Anisotropic chiral two-photon Rabi model with a Kerr term and a cross-Kerr term: which of two sectors lies lower

A doublet (σz = ±1, σ₊ = σ₋† = |↑⟩⟨↓|) couples to untruncated oscillators a and b. In units of a's quantum,
H = a†a + b†b + 2.5σz + 0.02a†²a² + 0.25a†a b†b + 0.4(a²σ₊ + a†²σ₋) + 0.3(b†²σ₊ + b²σ₋).
E₁ is the lowest energy among the states that H connects to |0,0,↓⟩ (no quanta in a, none in b), and E₂ the same for |0,1,↓⟩. Enclose E₂ − E₁.

Bounds are rounded outwards (lower ones down, upper ones up), and pivots are rounded down. Gaps come from the printed numbers.

First sector. a²σ₊ annihilates |0,0,↓⟩, and b†²σ₊ and a†²σ₋ alternately generate |0,0,↓⟩, |0,2,↑⟩, |2,2,↓⟩, |2,4,↑⟩, |4,4,↓⟩, …. In this chain d(n) = ⟨n|H|n⟩ and β(n) = ⟨n−1|H|n⟩², counting sites from 0.
|2j,2j,↓⟩: d(2j) = 2j + 2j − 2.5 + 0.02(2j)(2j−1) + 0.25(2j)² = 1.08j² + 3.96j − 2.5, β(2j) = 0.16(2j)(2j−1).
|2j,2j+2,↑⟩: d(2j+1) = 2j + (2j+2) + 2.5 + 0.02(2j)(2j−1) + 0.25(2j)(2j+2) = 1.08j² + 4.96j + 4.5, β(2j+1) = 0.09(2j+2)(2j+1).
Thus d = −2.5, 4.5, 2.54, 10.54, 9.74, 18.74, 19.1, 29.1, … and β = 0, 0.18, 0.32, 1.08, 1.92, 2.7, 4.8, 5.04, ….

Second sector. a²σ₊ annihilates |0,1,↓⟩, and b†²σ₊ and a†²σ₋ alternately generate |0,1,↓⟩, |0,3,↑⟩, |2,3,↓⟩, |2,5,↑⟩, |4,5,↓⟩, ….
|2j,2j+1,↓⟩: d(2j) = 2j + (2j+1) − 2.5 + 0.02(2j)(2j−1) + 0.25(2j)(2j+1) = 1.08j² + 4.46j − 1.5, β(2j) = 0.16(2j)(2j−1).
|2j,2j+3,↑⟩: d(2j+1) = 2j + (2j+3) + 2.5 + 0.02(2j)(2j−1) + 0.25(2j)(2j+3) = 1.08j² + 5.46j + 5.5, β(2j+1) = 0.09(2j+3)(2j+2).
Thus d = −1.5, 5.5, 4.04, 12.04, 11.74, 20.74, 21.6, 31.6, … and β = 0, 0.54, 0.32, 1.8, 1.92, 3.78, 4.8, 6.48, ….

In the first sector, ψ = (20, −1) has Σψ² = 401 and Σdψ² = −1000 + 4.5 = −995.5, and the links subtract 2(20√0.18) ≥ 16.97, so ⟨H⟩ ≤ (−995.5 − 16.97)/401 ≤ −2.524. For any weight q > 0, a link can lower the energy by at most qψ(n)² + (β/q)ψ(n−1)², by a completed square. So H ≥ diag R, with R(n) = d(n) − q(n) − β(n+1)/q(n+1) and q(0) = 0. In the second sector, q(2j) = 2.5(2j) and q(2j+1) = 2.5(2j+3) give
R(2j) = 1.08j² + 4.46j − 1.5 − 2.5(2j) − 0.036(2j+2) = 1.08j² − 0.612j − 1.572,
R(2j+1) = 1.08j² + 5.46j + 5.5 − 2.5(2j+3) − 0.064(2j+1) = 1.08j² + 0.332j − 2.064.
Beyond site 3, R(n) ≥ R(4) = 1.524 ≥ x = −1.578, so there the pivots of H − x, eliminated inwards by p(n) = d(n) − x − β(n+1)/p(n+1), are at least q(n). From q(4) = 10, rounding down:
p(3): 13.618 − 1.92/10 → 13.426
p(2): 5.618 − 1.8/13.426 → 5.483
p(1): 7.078 − 0.32/5.483 → 7.019
p(0): 0.078 − 0.54/7.019 → 0.001
All are positive, so E₂ ≥ −1.578 > −2.524 ≥ E₁.

Conversely, for E₂, ψ = (10, −1) has Σψ² = 101 and Σdψ² = −150 + 5.5 = −144.5, and the links subtract 2(10√0.54) ≥ 14.69, so ⟨H⟩ ≤ (−144.5 − 14.69)/101 ≤ −1.576. For E₁, q(2j) = 2(2j) and q(2j+1) = 2(2j+2) give
R(2j) = 1.08j² + 3.96j − 2.5 − 2(2j) − 0.045(2j+1) = 1.08j² − 0.13j − 2.545,
R(2j+1) = 1.08j² + 4.96j + 4.5 − 2(2j+2) − 0.08(2j+1) = 1.08j² + 0.8j + 0.42.
Beyond site 3, R(n) ≥ R(4) = 1.515 ≥ x = −2.527, and from q(4) = 8:
p(3): 13.067 − 1.92/8 → 12.827
p(2): 5.067 − 1.08/12.827 → 4.982
p(1): 7.027 − 0.32/4.982 → 6.962
p(0): 0.027 − 0.18/6.962 → 0.001
Hence 0.946 ≤ E₂ − E₁ ≤ −1.576 + 2.527 = 0.951.

With more digits, and the two gaps' sum relative to the splitting of about 0.949:
last site kept | E₁ | E₂ | both gaps/splitting | decided | time
1 | [−2.52592, −2.52562] | [−1.57700, −1.57631] | 0.0010 | yes | 7 ms
2 | [−2.5258585, −2.5258520] | [−1.576940, −1.576923] | 2.5e-5 | yes | 6 ms
3 | [−2.525856050, −2.525855975] | [−1.57693870, −1.57693847] | 3.2e-7 | yes | 7 ms
So 0.94891727 ≤ E₂ − E₁ ≤ 0.94891758 from the last row, against 1 without the coupling. The last row's upper states have ⟨a†a⟩ ≈ 9.60e-5, ⟨b†b⟩ ≈ 0.00750 and ⟨σz⟩ ≈ −0.993, against ⟨a†a⟩ ≈ 2.33e-4, ⟨b†b⟩ ≈ 1.02 and ⟨σz⟩ ≈ −0.978 (uncertified).

With the couplings scaled by λ:
λ | E₂ − E₁
0.25 | [0.996, 0.997]
0.5 | [0.987, 0.988]
0.75 | [0.971, 0.972]
1 | [0.948, 0.949]
1.25 | [0.920, 0.921]
1.5 | [0.885, 0.886]
2 | [0.799, 0.800]